Exact dimer ground states of a spin-½ chain with two dimers per cell

Each cell n ∈ ℤ has spins aₙ, bₙ, cₙ and dₙ of length ½ (ħ = 1), in that order. With Tₙ = aₙ + bₙ and Uₙ = cₙ + dₙ,

H = D + λV, D = Σₙ [0.5 Tₙ² + 0.5 Uₙ²], V = Σₙ [cₙ·Tₙ₊₁ + dₙ·Uₙ₊₁ + 2 aₙ·Uₙ + bₙ₊₁·Uₙ].

Singlets on these dimers have energy 0. Bracket the range −λ₋ ≤ λ ≤ λ₊ in which no state is lower.

Bounds are rounded outwards (lower ones down, upper ones up). Percentages come from the printed bounds.

If C is a spin, or a sum of spins, outside a dimer of total spin T, and has length at most ℓ, then −r T²/2 ≤ C·T ≤ ℓ T²/2, with r = 1 for ℓ = ½ and ℓ + 1 otherwise, the triplet being the worst case. H ≥ 0 as long as each dimer's term in D pays for its terms in λV.

For λ > 0, the terms of V, grouped by dimer, obey cₙ₋₁·Tₙ ≥ −Tₙ²/2 and (dₙ₋₁ + aₙ + bₙ₊₁)·Uₙ + aₙ·Uₙ ≥ −(5/2 + 1) Uₙ²/2, so λ₊ ≥ 2/7. H is also the sum of the translates of

0.05 T₂² + 0.45 T₃² + 0.325 U₂² + 0.175 U₃² + λ[c₂·T₃ + 0.55 d₁·U₂ + 0.45 d₂·U₃ + 0.95 a₂·U₂ + 1.05 a₃·U₃ + b₃·U₂],

which on d₁…d₃ first turns negative at |λ| = 0.4053 for total spin ½, 0.4192 for 3/2, 0.6698 for 5/2 and 2.5116 for 7/2 (and no sooner for any other), so λ₊ ≥ 0.405.

Any state with ⟨λV⟩ < 0 wins once |λ| > ⟨D⟩/|⟨V⟩|. Trial states that gained little or nothing are left out. As a product state that repeats every cell, couple a₁ with d₁ to a singlet, so that ⟨a₁·d₁⟩ = −3/4; likewise c₁ with b₂. Per cell this has ⟨D⟩ = 3/2 and ⟨V⟩ = −3, so λ₊ ≤ 1/2. The best state of a finite run, with singlets elsewhere, gives λ₊ ≤ 0.4955 on a₁…d₂ (total spin 0), 0.4757 on a₁…b₃ (0) and 0.4641 on c₁…b₄ (0). Matrix-product states of bond dimension χ give λ₊ ≤ 1.4768/3.3712 ≤ 0.4381 (χ = 4), 1.3669/3.2206 ≤ 0.4245 (χ = 8) and 1.3397/3.1812 ≤ 0.4212 (χ = 16). Sharing each term among its copies in a cluster, equally or optimally, gives these lower bounds on λ₊:

best cluster tried of each length | equal shares | optimized | short of 0.4212 by | time
c₁…d₂ | 0.347 | 0.357 | 15% | 0.03 s
d₁…b₃ | 0.381 | 0.382 | 9.3% | 0.02 s
c₁…b₃ | 0.322 | 0.384 | 8.8% | 0.04 s
d₁…d₃ | 0.352 | 0.405 | 3.8% | 0.1 s
c₁…d₃ | 0.363 | 0.409 | 2.9% | 0.2 s
b₁…d₃ | 0.363 | 0.409 | 2.9% | 0.8 s
c₁…b₄ | 0.342 | 0.4117 | 2.3% | 4 s

So 0.4117 ≤ λ₊ ≤ 0.4212. The lower bound comes from the row c₁…b₄, and the upper from the state with χ = 16, by separate certificates that are not printed.

For λ < 0, the terms of −V, grouped by dimer, obey −cₙ₋₁·Tₙ ≥ −(1/2) Tₙ²/2 and −(dₙ₋₁ + aₙ + bₙ₊₁)·Uₙ − aₙ·Uₙ ≥ −(3/2 + 1/2) Uₙ²/2, so λ₋ ≥ 1/2. H is also the sum of the translates of

0.5 T₂² + 0.09 U₁² + 0.41 U₂² + λ[c₁·T₂ + d₁·U₂ + 2 a₂·U₂ + b₂·U₁],

which on c₁…d₂ first turns negative at |λ| = 1.8419 for total spin 0, 0.7683 for 1, 0.7911 for 2 and 0.8000 for 3, so λ₋ ≥ 0.768.

As a product state that repeats every cell, point a₁, b₁, c₁, d₁ up. Per cell this has ⟨D⟩ = 2 and ⟨V⟩ = 5/2, so λ₋ ≤ 4/5. Clusters give these lower bounds on λ₋:

best cluster tried of each length | equal shares | optimized | short of 0.8 by | time
c₁…d₂ | 0.574 | 0.768 | 4.0% | 0.04 s
b₁…d₂ | 0.574 | 0.768 | 4.0% | 0.04 s
a₁…d₂ | 0.655 | 0.769 | 3.9% | 0.06 s
d₁…d₃ | 0.591 | 0.769 | 3.9% | 0.1 s
c₁…d₃ | 0.631 | 0.781 | 2.4% | 0.3 s
b₁…d₃ | 0.631 | 0.781 | 2.4% | 0.9 s
a₁…d₃ | 0.672 | 0.781 | 2.4% | 4 s

So 0.781 ≤ λ₋ ≤ 0.8. The lower bound comes from the row c₁…d₃, by a separate certificate that is not printed.